A moment bootstrap for the t–J–V model on the Union Jack lattice at n = 1/2

Spin-½ electrons move on an infinite two-dimensional lattice with sites A and B in each cell, and the operators c are projected so that no site is doubly occupied. Each cell's bonds, with the far end's cell offset in brackets, are of two types:
  α (half-diagonals): A–B, B–A(1,0), B–A(0,1), B–A(1,1)
  β (sides): A–A(1,0), A–A(0,1)
Coordination numbers are 8 for A, and 4 for B.

  H = Σ_bonds [−t T_ij + V n_i n_j + J(S_i·S_j − (1/4) n_i n_j)],

with T_ij = Σ_σ (c†_iσ c_jσ + h.c.), n_i = n_i↑ + n_i↓ and S_i the spin at i. Here t = 1, V = 2 and J = 0.5. There are n = 1/2 electrons per site, or 1 per cell, and e is the ground-state energy per site. Which families of operators raise the lower bound on e most?

Bounds on e are rounded outwards (lower ones down, upper ones up), and a tiny safety margin can shift even round values. Gaps and percentages come from the rounded bounds.

For any operators O_a, the matrix ⟨O_a† O_b⟩ is positive semidefinite. The expectation values (moments) of a ground state averaged over the symmetries of H obey this. So the least energy of all symmetric moments that do, and that have the given density, is a lower bound, which a sum of squares certifies. Sites are named by position, so B10 is site B of cell (1,0). The equations of motion
  [c↑(A11), H] = −[c↑(B00) + c↑(A01) + c↑(B01) + c↑(A10) + c↑(B10) + c↑(B11) + c↑(A12) + c↑(A21)] + 1.875 [n(B00) + n(A01) + n(B01) + n(A10) + n(B10) + n(B11) + n(A12) + n(A21)] c↑(A11) + 0.25([S(B00) + S(A01) + S(B01) + S(A10) + S(B10) + S(B11) + S(A12) + S(A21)]·σ c(A11))↑ + 0.5 n(A11) [c↑(B00) + c↑(A01) + c↑(B01) + c↑(A10) + c↑(B10) + c↑(B11) + c↑(A12) + c↑(A21)] − (S(A11)·σ [c(B00) + c(A01) + c(B01) + c(A10) + c(B10) + c(B11) + c(A12) + c(A21)])↑,
  [c↑(B00), H] = −[c↑(A00) + c↑(A01) + c↑(A10) + c↑(A11)] + 1.875 [n(A00) + n(A01) + n(A10) + n(A11)] c↑(B00) + 0.25([S(A00) + S(A01) + S(A10) + S(A11)]·σ c(B00))↑ + 0.5 n(B00) [c↑(A00) + c↑(A01) + c↑(A10) + c↑(A11)] − (S(B00)·σ [c(A00) + c(A01) + c(A10) + c(A11)])↑
suggest which O to try, with σ the Pauli matrices.

Positive density matrices on single bonds, kept throughout, give e ≥ −3.0001. At that optimum the amplitudes g = ⟨c†_i↑ c_j↑⟩ around site A have Σg² = 8 × 0.250² ≈ 0.500, above Pauli's limit ⟨n↑⟩(1 − ⟨n↑⟩) = 0.250 × 0.750 ≈ 0.188. Operators are taken from windows: those of radius 0 to 2, counted in bonds, around the sites A00 B00 A01 B01 A02 A10 A11 A12 hold 8, 28 and 56 sites. Taking as O every c_i and c†_i in the largest window gives −1.4569. That optimum has Σg² = 4 × 0.1376² + 4 × 0.0890² ≈ 0.107. The site is empty, spin up or spin down with probabilities 0.500, 0.250 and 0.250, and Cauchy–Schwarz limits Σg² to 0.500 × 0.250 ≈ 0.125. With windows of radius 0, 1 and 2 this bound is −1.8166, −1.4775 and −1.4569.

Upper bounds come from trial states. Uncorrelated sites, filled at random, have energy 1.40625. A Fermi sea with one fixed spin direction on each site (a net spin of 0.25 per site) gives e ≤ −0.3583. Separate strips holding 5/6 of the bonds, in matrix-product states of bond dimension 120, give e ≤ −0.3708. A gap is the distance from a lower bound to −0.3708, relative to the energy 1.40625 + 0.3708 ≈ 1.7771 gained over the uncorrelated sites.

Each round now tries every remaining family and keeps the best. One-site operators fill the window of radius 1, and the others that of radius 0, which has 15 bonds. Here a pair i, j is a bond; a triple i, j, k is any three connected sites; l is two bonds from i; ñ_i = n_i − 2/3. Adjoints and all spin components are included. The 5-site ρ is the density matrix of the sites A00 B00 A01 A10 A11. A ground state also has ⟨[H, O]⟩ = 0, which is tried for number-conserving O of low degree whose equation needs no new moments. Trials above a size limit were skipped. Each entry is the rise of the rounded lower bound, in percent of the distance 1.0861 from −1.4569 to the upper bound, and 0 stands for anything under 0.05.
family | new moments at first | round 1 | round 2 | round 3 | round 4 | round 5 | round 6
{n_i, S_i, c†_i c_j} | 195 | 65.4 | 1.4 | 1.2 | 0.6 | kept | kept
c_i c_j | 44 | 49.3 | 0 | 0 | 0 | 0 | 0
ñ_i c_j | 190 | 71.7 | kept | kept | kept | kept | kept
S_i c_j | 245 | 26.1 | 10.9 | kept | kept | kept | kept
S_i S_j | 53 | 0 | 0 | 0 | 0 | 0 | 0.1
c_i c_j c_k | 566 | 58.7 | 0.3 | 0.3 | 0.3 | 0.2 | not tried
c_i c_l | 43 | 0 | 0 | 0 | 0 | 0 | 0
ñ_i c_l | 244 | 43.8 | 1.9 | 1.4 | kept | kept | kept
S_i c_l | 292 | 0 | 0.2 | 0.4 | 0.5 | 0.4 | kept
5-site ρ | 109 | 65.3 | 3.1 | 1.0 | 0.5 | 0.3 | 0.2
⟨[H, O]⟩ = 0 | 0 | no equations | no equations | 0.1 | 0.1 | 0.1 | 0.1
Most of what {n_i, S_i, c†_i c_j} offered in round 1 is also supplied by ñ_i c_j. Most of what 5-site ρ offered in round 1 is also supplied by ñ_i c_j.

In the ladder each row adds to those above it. The last columns are some uncertified means at one optimum. Sums and limits use their unrounded values.
added | moments | largest matrix | seconds for this solve alone | lower bound | gap | T_ij on α | S_i·S_j on α | n_i n_j on α | T_ij on β | n_i n_j on β | Σg² | its Cauchy–Schwarz limit
bonds only | 8 | 2 | <0.1 | −3.0001 | 148% | 1.000 | 0.000 | 0.000 | 1.000 | 0.000 | 0.500 | 0.125
c_i | 55 | 56 | 0.1 | −1.4569 | 61% | 0.550 | 0.000 | 0.000 | 0.356 | 0.000 | 0.107 | 0.125
ñ_i c_j | 245 | 86 | 0.4 | −0.6786 | 17% | 0.438 | −0.091 | 0.122 | 0.259 | 0.061 | 0.065 | 0.101
S_i c_j | 580 | 116 | 1 | −0.5597 | 11% | 0.405 | −0.046 | 0.121 | 0.230 | 0.043 | 0.054 | 0.092
ñ_i c_l | 873 | 138 | 3 | −0.5444 | 9.8% | 0.401 | −0.046 | 0.120 | 0.219 | 0.042 | 0.052 | 0.089
{n_i, S_i, c†_i c_j} | 1016 | 138 | 3 | −0.5379 | 9.4% | 0.400 | −0.047 | 0.122 | 0.217 | 0.041 | 0.052 | 0.088
S_i c_l | 1340 | 160 | 7 | −0.5335 | 9.2% | 0.398 | −0.044 | 0.121 | 0.215 | 0.040 | 0.051 | 0.088
5-site ρ | 1396 | 160 | 8 | −0.5311 | 9.0% | 0.397 | −0.043 | 0.121 | 0.216 | 0.039 | 0.051 | 0.087
all the others at once | 1803 | 160 | 10 | −0.5291 | 8.9% | 0.392 | −0.042 | 0.118 | 0.208 | 0.036 | 0.049 | 0.085

From the bound −0.5311 after round 6, leaving out c_i costs 0.1489; S_i c_j costs 0.0784; ñ_i c_j costs 0.0304; ñ_i c_l costs 0.0064; {n_i, S_i, c†_i c_j} costs 0.0041; S_i c_l costs 0.0035; 5-site ρ costs 0.0024.

The gap 0.1583 of the best bound splits among the terms of H by the difference of their uncertified means:
term | coefficient per site | mean in the bound | in the best trial state | part of the gap
T_ij on α bonds | −2 | 0.392 | 0.297 | 0.190
S_i·S_j on α bonds | 1 | −0.042 | −0.016 | 0.026
n_i n_j on α bonds | 3.75 | 0.118 | 0.088 | −0.113
T_ij on β bonds | −1 | 0.208 | 0.116 | 0.092
S_i·S_j on β bonds | 0.5 | −0.010 | −0.003 | 0.004
n_i n_j on β bonds | 1.875 | 0.036 | 0.014 | −0.041

Result: −0.5291 ≤ e ≤ −0.3708, a gap of 8.9%.